The best order of 8 unequal ions on a ring

8 classical particles move on a circle of radius 1: 5 of kind A (charge q = 1), 2 of kind B (charge q = 2) and 1 of kind C (charge q = 4). A pair at chord distance r adds qq′/r. Find the order in the ground state, and enclose its energy E₀.

Bounds, including the cost of other orders, are rounded outwards (lower ones down, upper ones up), and the closest rival's energy down and its slack up. Percentages come from the printed bounds.

Clusters first. Each pair is best off diametrically opposite, which gives AA 10 × 0.5, AB 10 × 1, AC 5 × 2, BB 1 × 2, BC 2 × 4. So E₀ ≥ 35. The sum of a triple's three such pair energies has the minimum (certified as below) AAA 1.732 (×10), AAB 2.859 (×20), AAC 5.032 (×10), ABB 4.569 (×5), ABC 7.859 (×10), BBC 11.437 (×1). Each pair lies in 6 triples, and dividing the total by 6 gives E₀ ≥ 39.61. The 70 clusters of 4, divided by 15, give 43.27. The 56 clusters of 5, divided by 20, give 46.37.

In a fixed cyclic order a pair's angle θ stays between 0 and 2π, and with r = 2 sin(θ/2) its energy has a second derivative of at least (1/8)qq′. Under shifts δ with Σqδ = 0, the pairs' Taylor terms ½ × (1/8)qq′(δ − δ′)² add up to (13/16)Σqδ², as Σq = 13. So trial angles with net torques G (per radian) bound their whole order by E ≥ E_trial − Σ (4/13)G²/q. Take AABABAAC at 0, 34.7, 78, 121.5, 165, 208.3, 243, 301.5 degrees. For each later particle, a row gives the distance, the pair energy and the torque on that particle, each calculated from the angles.
A₁ | 0.596, 1.676682, 2.6834 | 1.259, 1.589016, 0.9811 | 1.745, 0.573069, 0.1605 | 1.983, 1.008629, 0.0664 | 1.939, 0.515645, −0.065 | 1.705, 0.586414, −0.1797 | 0.977, 4.09315, −3.6544
A₂ | 0.738, 2.710499, 3.4143 | 1.374, 0.727709, 0.3848 | 1.815, 1.102036, 0.2552 | 1.997, 0.500781, 0.014 | 1.939, 0.515645, −0.065 | 1.453, 2.752642, −1.3015
B₃ | 0.741, 2.698637, 3.3821 | 1.377, 2.905479, 1.5309 | 1.815, 1.102036, 0.2552 | 1.983, 1.008629, 0.0664 | 1.858, 4.306588, −0.8591
A₄ | 0.741, 2.698637, 3.3821 | 1.374, 0.727709, 0.3848 | 1.745, 0.573069, 0.1605 | 2, 2, 0
B₅ | 0.738, 2.710499, 3.4143 | 1.259, 1.589016, 0.9811 | 1.858, 4.306588, 0.8591
A₆ | 0.596, 1.676682, 2.6834 | 1.453, 2.752642, 1.3015
A₇ | 0.977, 4.09315, 3.6544
particle | G | slack
A₁ | 0.0077 | 1.8×10⁻⁵
A₂ | −0.0184 | 0.00010
B₃ | 0.0199 | 6.1×10⁻⁵
A₄ | 0 | 0
B₅ | −0.0199 | 6.1×10⁻⁵
A₆ | 0.0184 | 0.00010
A₇ | −0.0077 | 1.8×10⁻⁵
C₈ | 0 | 0
The rows' pair energies sum to 10.042605 + 8.309312 + 12.021369 + 5.999415 + 8.606103 + 4.429324 + 4.09315. The minimum for AABABAAC is therefore in [53.50091, 53.50128].

trial for AABABAAC | lower | upper | gap/E₀
equal spacing | 42 | 55 | 24%
equilibrium rounded to 5° | 52.85 | 53.57 | 1.3%
equilibrium rounded to 1° | 53.472 | 53.504 | 0.060%
equilibrium rounded to 0.1° | 53.50091 | 53.50128 | 0.00069%
Measured from the final upper bound, the cluster bounds leave 35%, 26%, 19% and 13%.

The closest rival, AABAABAC, taken at 0, 34.6, 77.9, 120.7, 154.2, 197.3, 242.1, 301.5, has the torques 0.001, 0.015, −0.014, −0.005, 0.014, −0.011, 0.011, −0.01, so it can't go below its energy less its slack, 53.5239 − 0.0003 = 53.5236. Certifying all 12 orders (up to rotation and reflection) at their equilibria, in interval arithmetic, took 0.02 s.
rank | order | spacings, each to the nearest degree | E, at least
1 | AABABAAC | 35, 43, 43, 43, 43, 35, 59, 59 | 53.50125
2 | AABAABAC | 35, 43, 43, 34, 43, 45, 59, 59 | 53.5239
3 | AAABABAC | 34, 33, 43, 43, 44, 45, 59, 58 | 53.5251
4 | AAABBAAC | 34, 33, 43, 54, 44, 35, 59, 58 | 53.5344
5 | AAABACAB | 33, 33, 43, 45, 59, 59, 45, 43 | 53.5553
6 | AAAABBAC | 34, 33, 33, 43, 55, 45, 60, 58 | 53.5723
7 | AAABAABC | 34, 33, 43, 43, 34, 44, 72, 58 | 53.616
8 | AAABAACB | 33, 33, 43, 43, 35, 59, 71, 43 | 53.623
9 | AAAABABC | 34, 33, 33, 43, 44, 44, 72, 58 | 53.631
10 | AAAABACB | 33, 32, 33, 43, 45, 59, 71, 43 | 53.659
11 | AAAAABBC | 34, 33, 32, 33, 43, 55, 72, 58 | 53.692
12 | AAAAABCB | 33, 32, 32, 33, 43, 72, 72, 43 | 53.765
The first equilibrium's energy is at most 53.50126. So 53.50125 ≤ E₀ ≤ 53.50126, and the ground state is AABABAAC. Any inequivalent order costs at least 0.022 more, about 0.041% of E₀.